A wire with one sharp bend

A hard-walled strip of width 1 has mitred corners. Its centre line comes from infinity, turns 60° left at A, and goes on for ever. Bound the eigenvalues λₙ of −∇² below the continuum's edge π².

Bounds are rounded outwards (lower ones down, upper ones up). Gaps and percentages come from the printed numbers.

Let the two leads start 1/4 beyond the inner corner. Cut each lead off. A hard wall at the cut raises the levels. A Robin wall with the coefficient κ = √(t − ε), where t is that lead's threshold, can only lower any level that lies below the energy ε. With ε at the edge, finite elements (Lehmann–Goerisch from below, Ritz from above) bracket the count:

lead kept, in widths | Robin levels ≥ | hard levels ≤ | count | time
0 | 9.009, 19.96 | 18.13 | 0 to 1 | 0.3 s
1/2 | 9.422, 12.41 | 11.54 | 0 to 1 | 0.2 s
3/2 | 9.612, 10.49 | 10.04 | 0 to 1 | 0.2 s

Putting ε at the level gives the lower bound below, and trial tails that decay at the rate κ give the upper one. Binding is the edge minus the upper bound.

n | κ | lower | upper | binding/edge | gap/binding
1 | 0.3868 | 9.71955 | 9.71983 | 1.52% | 0.19%

So exactly one level lies below the edge, and the hard walls miss it.